Testing whether energies add for a sech-type well in two-dimensional hyperbolic space

A particle in two-dimensional hyperbolic space of curvature −1 has H = −∇² + V with V = −20 sech²r − 6 sech⁴r (ħ²/2m = 1), where r is the distance from a fixed point. E₀ is its lowest energy. The ground state has no node, so work among radial states. Here ∇²ψ = ψ″ + ψ′ coth r, with weight sinh r. Put y = sech²r ∈ (0, 1], so that y′ = −2y tanh r, tanh²r = 1 − y and V = −20y − 6y². Let e₁ and e₂ be the corresponding energies with V replaced by V₁ = −20y and by V₂ = −6y². Prove or refute the claim E₀ ≥ e₁ + e₂.

Bounds are rounded outwards (lower ones down, upper ones up). Percentages and bounds on e₁ + e₂ come from the rounded numbers as printed.

Adding the two Hamiltonians counts the kinetic energy twice, so the claim is not automatic. For real W(r), integrating ‖ψ′ + Wψ‖² by parts gives H = A†A + U, with A = d/dr + W and U = V + div W − W², where div W = W′ + W coth r. As A†A ≥ 0, H ≥ inf U, and a number lies under U if the difference can be written with no negative term.

For V₁. With W = a tanh r, U = a − a² + (a² + a − 20)y, and inf U is largest near a = 4.00. For W = 4 tanh r,
  div W = 4 + 4y and W² = 16 − 16y
  U = −12
so e₁ ≥ −12.

For V₂. With W = ay tanh r, U = −ay + (−a² + 3a − 6)y² + a²y³, and inf U is largest near a = 2.53. For W = 3y tanh r,
  div W = 9y² − 3y and W² = 9y² − 9y³
  U = −3y − 6y² + 9y³
  U + 41/20 = 41/20 − 3y − 6y² + 9y³ = (y − 2/3)²(1 + 9y) + 5(y − 17/30)² ≥ 0
so e₂ ≥ −41/20 = −2.05.

For V. The state ψ = (sech r)^a has ⟨yⁿ⁺¹⟩/⟨yⁿ⟩ = (2a + 2n − 1)/(2a + 2n + 1), and kinetic energy 2a²/(2a + 1). So ⟨H⟩ = 2a²/(2a + 1) − 20(2a − 1)/(2a + 1) − 6(2a − 1)/(2a + 3), which has a minimum near a = 4.86, and a = 5 gives E₀ ≤ 50/11 − 180/11 − 54/13 = −2284/143 < −15.97.

So E₀ ≤ −15.97 < −14.05 ≤ e₁ + e₂, and the claim is false. Numerically (uncertified) e₁ ≈ −12.000, e₂ ≈ −0.989 and E₀ ≈ −15.976, so the sum is off by 30% of the zero-point energy (10.0).